Sums or products for a small variance? One C–H σ bond and one C–N σ bond of N-methylformamide with its N–C3 bond stretched to 1.85 Å

N-methylformamide (C₂H₅NO, SMILES CNC=O, with its heavy atoms numbered from the left), with its N–C3 bond stretched from 1.34 to 1.85 Å. Bond lengths in Å: C3–H9 1.11. We keep 4 electrons in 4 localized RHF/6-31G orbitals, and freeze the other 28. Filled in the mean field: 1 = σ(N–C3), 2 = σ(C3–H9). Empty: 3 = σ*(N–C3), 4 = σ*(C3–H9).
H = Σ h_pq E_pq + ½ Σ (pq|rs) (E_pq E_rs − δ_qr E_ps), where E_pq = a†_p↑ a_q↑ + a†_p↓ a_q↓. It is defined by these rounded integrals, in millihartree, with h_pq = h_qp and (pq|rs) = (qp|rs) = (rs|pq). Any others are small, and are set to zero.
h11 = −1935, h22 = −2209, h33 = −1442, h44 = −1257, h12 = −107, h13 = 129, h14 = −31, h23 = 44, h24 = −163, h34 = 97
(11|11) = 600, (11|22) = 363, (11|33) = 554, (11|44) = 348, (22|22) = 699, (22|33) = 406, (22|44) = 637, (33|33) = 575, (33|44) = 393, (44|44) = 634
(12|12) = 20, (13|13) = 162, (14|14) = 20, (23|23) = 24, (24|24) = 155, (34|34) = 25
(11|12) = 38, (11|13) = 52, (11|14) = −27, (11|23) = −32, (11|24) = 67, (11|34) = −24, (22|12) = −16, (22|13) = −101, (22|14) = 43, (22|23) = 15, (22|24) = 29, (22|34) = 6, (33|12) = 30, (33|13) = −4, (33|14) = −25, (33|23) = −23, (33|24) = 94, (33|34) = −3, (44|12) = −20, (44|13) = −93, (44|14) = 42, (44|23) = 15, (44|24) = −11, (44|34) = 9
(12|13) = −6, (12|23) = −20, (12|24) = 27, (12|34) = −11, (13|14) = −19, (13|23) = 3, (13|24) = −38, (13|34) = −27, (14|23) = −5, (14|24) = −21, (14|34) = −10, (23|24) = −10, (23|34) = 16, (24|34) = 12

The aim is a narrow window on the lowest singlet level, from a trial state with few parameters. The exact low levels and their states were computed first, by diagonalization. No proof relies on them, but they were used to pose the problem, and help to choose where to start and which bounds to try or keep. A ket such as |u2d0⟩ is the normalized, spin-adapted configuration with those occupations n1, n2, …, where u and d are single electrons that raise and lower the running spin by ½ (Condon–Shortley phases, creators in orbital order). Numbers are shown rounded, so 0.00 need not be exactly zero, and bounds are rounded outwards. Any number whose inputs aren't all shown comes from unrounded values, and a list of the lowest or largest may stop within a tie.

Setting up
E₁ ≤ E₂ ≤ … are the levels of H on the 20 singlet configurations of 4 electrons.
Measure energies from ⟨2200|H|2200⟩ = 2h11 + 2h22 + (11|11) + (22|22) + 4(11|22) − 2(12|12) = −2·1935 − 2·2209 + 600 + 699 + 4·363 − 2·20 = −5577. The mean field of |2200⟩, F_pq = h_pq + Σ_r n_r [(pq|rr) − ½(pr|rq)], has F11 = −629, F22 = −804, F33 = 292, F44 = 538, F12 = −85 and F34 = 90, with the rest at most 1 in size.
The lowest diagonal energies:
  |2200⟩ at 0
  ⟨u2d0|H|u2d0⟩ = F33 − F11 − (11|33) + 2(13|13) = 292 + 629 − 554 + 2·162 = 691 (σ(N–C3) → σ*(N–C3))
  ⟨2ud0|H|2ud0⟩ = F33 − F22 − (22|33) + 2(23|23) = 292 + 804 − 406 + 2·24 = 738 (σ(C3–H9) → σ*(N–C3))
  |u20d⟩ at 859

A lower bound on E₂
Bounds on E₂, E₃, E₄ and E₅ were sought with 220 choices of the squares to drop, and the one below was picked for a wide gap, favouring fewer states to follow. Another on E₂ reached β = 89 (computed), but the simpler proof is kept. For any occupations ν, put ρ_pp = n_p − ν_p and, for p < q, ρ_pq = E_pq + E_qp. With a and b running over these pairs, H = c + Σ u_a ρ_a + W, where W = ½ Σ (a|b) ρ_a ρ_b and u_pq = h_pq + Σ_r [ν_r (pq|rr) − ½(pr|rq)]. Any part of W with a positive definite matrix is a sum of squares and can be dropped, as in Onsager's argument.
Take ν from |2200⟩, so that u_pq = F_pq + ½ Σ_r (ν_r − 1)(pr|rq):
  u11 = −629 + ½(600 + 20 − 162 − 20) = −410
  u22 = −804 + ½(20 + 699 − 24 − 155) = −534
  u33 = 292 + ½(162 + 24 − 575 − 25) = 85
  u44 = 538 + ½(20 + 155 − 25 − 634) = 296
  u13 = −1 + ½(52 − 20 + 4 + 10) = 22
  u12 = −65, u14 = −6.5, u23 = 11, u24 = 12, u34 = 72.5
There W has the mean ½ Σ (pq|pq)⟨ρ_pq²⟩ = 162 + 20 + 24 + 155 = 361, so c = −361. The matrix (a|b) is positive definite, by an exact check, so W ≥ 0. That leaves the one-electron operator 1527 + Σ u_pq E_pq. Rotating the orbitals to diagonalize u turns its diagonal into −383.0, −562.4, 63.6 and 318.8. The lowest fillings in this sector:
  2200, one singlet: 1527 − 2·383.0 − 2·562.4 = −363.8
  1210, one singlet: −363.8 + 383.0 + 63.6 = 82.8
  2110, one singlet: −363.78 + 562.42 + 63.63 = 262.3
So E₁ ≥ −364 and E₂ ≥ 82.

A trial state for E₁
A trial state ψ has a mean μ, which is an upper bound, a residual r = (H − μ)ψ and a variance σ² = |r|²/|ψ|². Start from ψ = |2200⟩, with μ = 0. Its couplings include:
  ⟨2002|H|2200⟩ = (24|24) = 155 (σ(C3–H9)² → σ*(C3–H9)²)
  ⟨uudd|H|2200⟩ = −√3 [(13|24) − (14|23)] = −√3 [−38 + 5] = 57.2 (σ(N–C3) σ(C3–H9) → σ*(N–C3) σ*(C3–H9))
  ⟨udud|H|2200⟩ = −(13|24) − (14|23) = 38 + 5 = 43
  ⟨0220|H|2200⟩ = (13|13) = 162 (σ(N–C3)² → σ*(N–C3)²)
So σ² = 162² + 155² + 57² + 43² + … = 58200. If the first level is E and the second is at least β > μ, then ⟨(H − E)(H − β)⟩ ≥ 0 gives Temple's bound E ≥ μ − σ²/(β − μ), whose last term is the loss. With β = 82, E₁ ≥ 0.0 − 58200/82 = −710.

A product of factors
Multiply ψ by factors 1 + xO, each of which also acts on the excitations that are already there. Let s|ψ|v be the part of Oψ orthogonal to ψ, with v normalized. With r = ⟨v|H|ψ⟩/|ψ| and Δ = ⟨v|H|v⟩ − μ, the mean is lowest near x = −r/(sΔ), and σ² should fall by about r². Each factor's O comes from a pool of 34 operators, each an E_pq or a product of two. Try up to 30 with large |r|, and take the one that gives the narrowest window, or the lowest μ if none gives a bound. Next, take:
  E_31²: r = 162, Δ = 1125, s = 2.00, x = −0.071 gives μ = −22.86, σ² = 32440, E₁ ≥ −333
  E_42²: r = 155, Δ = 1779, s = 2.00, x = −0.043 gives μ = −36.27, σ² = 8909, E₁ ≥ −111.6
That factor also makes 0.012|0022⟩, which takes the residual there from −22 to 0.038.
Of the 16 tried for the third factor, the rows have the best one, the one with the lowest μ and those with the largest |r|:
  E_31 E_41: r = −49, Δ = 1520, s = 1.40, x = 0.023 gives μ = −37.9, σ² = 6370, E₁ ≥ −91.1
  E_31 E_42: r = −56, Δ = 1744, s = 1.97, x = 0.016 gives μ = −38.08, σ² = 5450, E₁ ≥ −83.5
  E_41 E_42: r = −40, Δ = 1767, s = 1.40, x = 0.016 gives μ = −37.2, σ² = 7280, E₁ ≥ −98.3
  E_32 E_42: r = −23, Δ = 1684, s = 1.40, x = 0.0097 gives μ = −36.6, σ² = 8310, E₁ ≥ −106.7
Take E_31 E_42. Next, take:
  E_31 E_41: r = −48, Δ = 1522, s = 1.39, x = 0.022 gives μ = −39.58, σ² = 3230, E₁ ≥ −66.2
Of the 24 tried for the fifth factor, the rows have the best one, the one with the lowest μ and those with the largest |r|:
  E_41²: r = 21, Δ = 2256, s = 1.97, x = −0.0047 gives μ = −39.8, σ² = 2920, E₁ ≥ −63.8
  E_41 E_42: r = −38, Δ = 1771, s = 1.39, x = 0.016 gives μ = −40.41, σ² = 1970, E₁ ≥ −56.6
  E_32²: r = 19, Δ = 1930, s = 1.97, x = −0.0051 gives μ = −39.8, σ² = 2860, E₁ ≥ −63.3
  E_32 E_42: r = −20, Δ = 1687, s = 1.39, x = 0.0086 gives μ = −39.8, σ² = 2854, E₁ ≥ −63.3
Take E_41 E_42. Next, take:
  E_41²: r = 25, Δ = 2256, s = 1.97, x = −0.0057 gives μ = −40.69, σ² = 1302, E₁ ≥ −51.4
  E_32²: r = 19, Δ = 1930, s = 1.97, x = −0.0051 gives μ = −40.89, σ² = 935, E₁ ≥ −48.5
  E_32 E_42: r = −21, Δ = 1688, s = 1.39, x = 0.0088 gives μ = −41.14, σ² = 517, E₁ ≥ −45.4
  E_42 n3: r = 9.8, Δ = 2186, s = 0.40, x = −0.011 gives μ = −41.186, σ² = 423.4, E₁ ≥ −44.63
  E_42 n4: r = −10, Δ = 2548, s = 0.05, x = 0.075 gives μ = −41.229, σ² = 335, E₁ ≥ −43.95
For comparison, the lowest state in |2200⟩, |0220⟩, |2002⟩, |udud⟩, |02ud⟩, |0022⟩, |uudd⟩, |ud02⟩, |0202⟩, |2020⟩ and |20ud⟩, each after the first chosen in the same way from the four largest residuals, has μ = −41.18, σ² = 474.4, E₁ ≥ −45.04.

Using the whole residual
Go back to the product of factors. By Δ = H_ff − μ, σ² has 0.06% below 500, 31% up to 1000, 32% up to 2000, 37% up to 3000 and 0% above. Subtracting a multiple of r cancels it at only one height, whereas r/Δ, taken on every configuration but |2200⟩, allows for each:
  ψ − 0.00067 r: μ = −41.454, σ² = 76.4, E₁ ≥ −42.08
  ψ − r/Δ: μ = −41.509, σ² = 18.2, E₁ ≥ −41.657

Result
So E₁ lies in [−41.657, −41.509], a window of 0.148. Diagonalization gives E₁ = −41.5227 and E₂ = 574 (computed).

A second case: one C–H σ bond and one C–N σ bond of N-methylformamide with its N–C3 bond stretched to 1.55 Å

N-methylformamide (C₂H₅NO, SMILES CNC=O, with its heavy atoms numbered from the left), with its N–C3 bond stretched from 1.34 to 1.55 Å. Bond lengths in Å: C3–H9 1.11. We keep 4 electrons in 4 delocalized RHF/6-31G orbitals, named by their main parts, and freeze the other 28. Filled in the mean field: 1 = σ(N–C3) + σ(C3–H9), 2 = σ(N–C3) − σ(C3–H9). Empty: 3 = σ*(N–C3) − σ*(C3–H9), 4 = σ*(N–C3) + σ*(C3–H9).
Now H has these integrals:
h11 = −2408, h22 = −2101, h33 = −1476, h44 = −1255, h12 = 5, h13 = 176, h14 = −68, h23 = −28, h24 = 122, h34 = −9
(11|11) = 602, (11|22) = 520, (11|33) = 576, (11|44) = 482, (22|22) = 538, (22|33) = 499, (22|44) = 527, (33|33) = 589, (33|44) = 473, (44|44) = 580
(12|12) = 147, (13|13) = 125, (14|14) = 41, (23|23) = 82, (24|24) = 117, (34|34) = 78
(11|12) = 37, (11|13) = −57, (11|14) = 35, (11|23) = 40, (11|24) = −42, (11|34) = 21, (22|12) = −42, (22|13) = −23, (22|14) = 12, (22|23) = −11, (22|24) = −23, (22|34) = −21, (33|12) = 58, (33|13) = −37, (33|14) = 34, (33|23) = 49, (33|24) = −35, (33|34) = 40, (44|12) = −83, (44|13) = −61, (44|14) = −3, (44|23) = −54, (44|24) = −45, (44|34) = −40
(12|13) = 40, (12|14) = 14, (12|23) = 73, (12|24) = −8, (12|34) = 90, (13|14) = −3, (13|23) = 41, (13|24) = 72, (13|34) = 12, (14|23) = 42, (14|24) = −36, (14|34) = 18, (23|24) = −6, (23|34) = 46, (24|34) = −43

The aim is a narrow window on the lowest singlet level, from a trial state with few parameters. Again the exact levels and states were used to pose the problem, and help to choose where to start and which bounds to try or keep.

Setting up
E₁ ≤ E₂ ≤ … are the levels of H on the 20 singlet configurations of 4 electrons.
Measure energies from ⟨2200|H|2200⟩ = 2h11 + 2h22 + (11|11) + (22|22) + 4(11|22) − 2(12|12) = −2·2408 − 2·2101 + 602 + 538 + 4·520 − 2·147 = −6092. The mean field of |2200⟩ has F11 = −913, F22 = −670, F33 = 467 and F44 = 605, with the rest at most 1 in size.
The lowest diagonal energies:
  |2200⟩ at 0
  ⟨2ud0|H|2ud0⟩ = F33 − F22 − (22|33) + 2(23|23) = 467 + 670 − 499 + 2·82 = 802
  ⟨2u0d|H|2u0d⟩ = F44 − F22 − (22|44) + 2(24|24) = 605 + 670 − 527 + 2·117 = 982
  |u2d0⟩ at 1054

A lower bound on E₂
Bounds on E₂, E₃, E₄ and E₅ were sought with 128 choices of the squares to drop, and the one below was picked for a wide gap, favouring fewer states to follow.
Take ν from |2200⟩, so that u_pq = F_pq + ½ Σ_r (ν_r − 1)(pr|rq):
  u11 = −913 + ½(602 + 147 − 125 − 41) = −621.5
  u22 = −670 + ½(147 + 538 − 82 − 117) = −427
  u33 = 467 + ½(125 + 82 − 589 − 78) = 237
  u44 = 605 + ½(41 + 117 − 78 − 580) = 355
  u12 = −5, u13 = 17.5, u14 = 8, u23 = 12.5, u24 = −4, u34 = −4.5
There W has the mean ½ Σ (pq|pq)⟨ρ_pq²⟩ = 125 + 41 + 82 + 117 = 365, so c = −365. The matrix (a|b) is positive definite, by an exact check, so W ≥ 0. That leaves the one-electron operator 1732 + Σ u_pq E_pq. Rotating the orbitals to diagonalize u turns its diagonal into −622.1, −427.1, 237.4 and 355.3. The lowest fillings in this sector:
  2200, one singlet: 1732 − 2·622.063 − 2·427.11 = −366.35
  2110, one singlet: −366.3 + 427.1 + 237.4 = 298.2
  2101, one singlet: −366.35 + 427.1 + 355.25 = 416.0
So E₁ ≥ −367 and E₂ ≥ 298.

A trial state for E₁
Start from ψ = |2200⟩, with μ = 0. Its couplings include:
  ⟨2020|H|2200⟩ = (23|23) = 82
  ⟨2002|H|2200⟩ = (24|24) = 117
  ⟨udud|H|2200⟩ = −(13|24) − (14|23) = −72 − 42 = −114
  ⟨0220|H|2200⟩ = (13|13) = 125
So σ² = 125² + 117² + 114² + 82² + … = 59500. With β = 298, E₁ ≥ 0.0 − 59500/298 = −200.

A product of factors
Choose each factor in the same way, from 34 operators. Next, take:
  E_31²: r = 125, Δ = 1897, s = 2.00, x = −0.033 gives μ = −8.2, σ² = 43200, E₁ ≥ −149.3
  E_42²: r = 117, Δ = 1793, s = 2.00, x = −0.032 gives μ = −15.8, σ² = 30400, E₁ ≥ −112.7
That factor also makes 0.0042|0022⟩, which takes the residual there from −7.7 to −0.72.
Of the 16 tried for the third factor, the rows have the best one, the one with the lowest μ and those with the largest |r|:
  E_31 E_32: r = 61, Δ = 1846, s = 1.41, x = −0.024 gives μ = −17.8, σ² = 27300, E₁ ≥ −104.3
  E_31 E_42: r = 95, Δ = 2013, s = 1.99, x = −0.024 gives μ = −20.27, σ² = 21624, E₁ ≥ −88.3
  E_41 E_42: r = −59, Δ = 2196, s = 1.41, x = 0.019 gives μ = −17.4, σ² = 27320, E₁ ≥ −104.1
  E_32²: r = 67, Δ = 1585, s = 1.99, x = −0.021 gives μ = −18.6, σ² = 28560, E₁ ≥ −108.9
Take E_31 E_42.
Of the 26 tried for the fourth factor, the rows have the best one, the one with the lowest μ and those with the largest |r|:
  E_31 E_32: r = 60, Δ = 1850, s = 1.41, x = −0.023 gives μ = −22.2, σ² = 18840, E₁ ≥ −81.1
  E_41 E_32: r = 77, Δ = 1838, s = 1.99, x = −0.021 gives μ = −23.52, σ² = 15460, E₁ ≥ −71.7
  E_41 E_42: r = −57, Δ = 2200, s = 1.41, x = 0.019 gives μ = −21.8, σ² = 18960, E₁ ≥ −81.1
  E_32²: r = 73, Δ = 1589, s = 1.99, x = −0.023 gives μ = −23.7, σ² = 18100, E₁ ≥ −80.0
Take E_41 E_32. Next, take:
  E_32²: r = 74, Δ = 1593, s = 1.99, x = −0.023 gives μ = −26.9, σ² = 11690, E₁ ≥ −62.9
  E_31 E_32: r = 67, Δ = 1857, s = 1.41, x = −0.026 gives μ = −29.3, σ² = 7420, E₁ ≥ −52.0
  E_41 E_42: r = −59, Δ = 2207, s = 1.41, x = 0.019 gives μ = −30.89, σ² = 4400, E₁ ≥ −44.3
  E_31 E_42: r = 42, Δ = 2027, s = 1.99, x = −0.01 gives μ = −31.76, σ² = 2900, E₁ ≥ −40.6
  E_41²: r = 43, Δ = 2399, s = 1.99, x = −0.0089 gives μ = −32.51, σ² = 1110, E₁ ≥ −35.87
  E_41 E_32: r = 18, Δ = 1851, s = 1.98, x = −0.0048 gives μ = −32.677, σ² = 785, E₁ ≥ −35.06
  E_34: r = 13, Δ = 1688, s = 0.13, x = −0.059 gives μ = −32.777, σ² = 611, E₁ ≥ −34.63
  n2: r = 13, Δ = 1714, s = 0.17, x = −0.041 gives μ = −32.88, σ² = 472, E₁ ≥ −34.31
  E_23: r = −7.7, Δ = 924, s = 0.08, x = 0.1 gives μ = −32.946, σ² = 399, E₁ ≥ −34.16
For comparison, the lowest state in |2200⟩, |0220⟩, |2002⟩, |udud⟩, |2020⟩, |ud20⟩, |ud02⟩, |0202⟩, |uudd⟩, |0022⟩, |20ud⟩, |u0d2⟩, |0ud2⟩ and |2ud0⟩, each after the first chosen in the same way from the four largest residuals, has μ = −33.0964, σ² = 72.8, E₁ ≥ −33.317.

Using the whole residual
Go back to the product of factors. By Δ = H_ff − μ, σ² has 0.004% below 500, 0.2% up to 1000, 46% up to 2000, 27% up to 3000 and 27% above. With r/Δ taken on every configuration but |2200⟩:
  ψ − 0.00042 r: μ = −33.115, σ² = 44.5, E₁ ≥ −33.250
  ψ − r/Δ: μ = −33.1325, σ² = 7.26, E₁ ≥ −33.1545

Result
So E₁ lies in [−33.1545, −33.1325], a window of 0.022. Diagonalization gives E₁ = −33.13671 and E₂ = 768 (computed).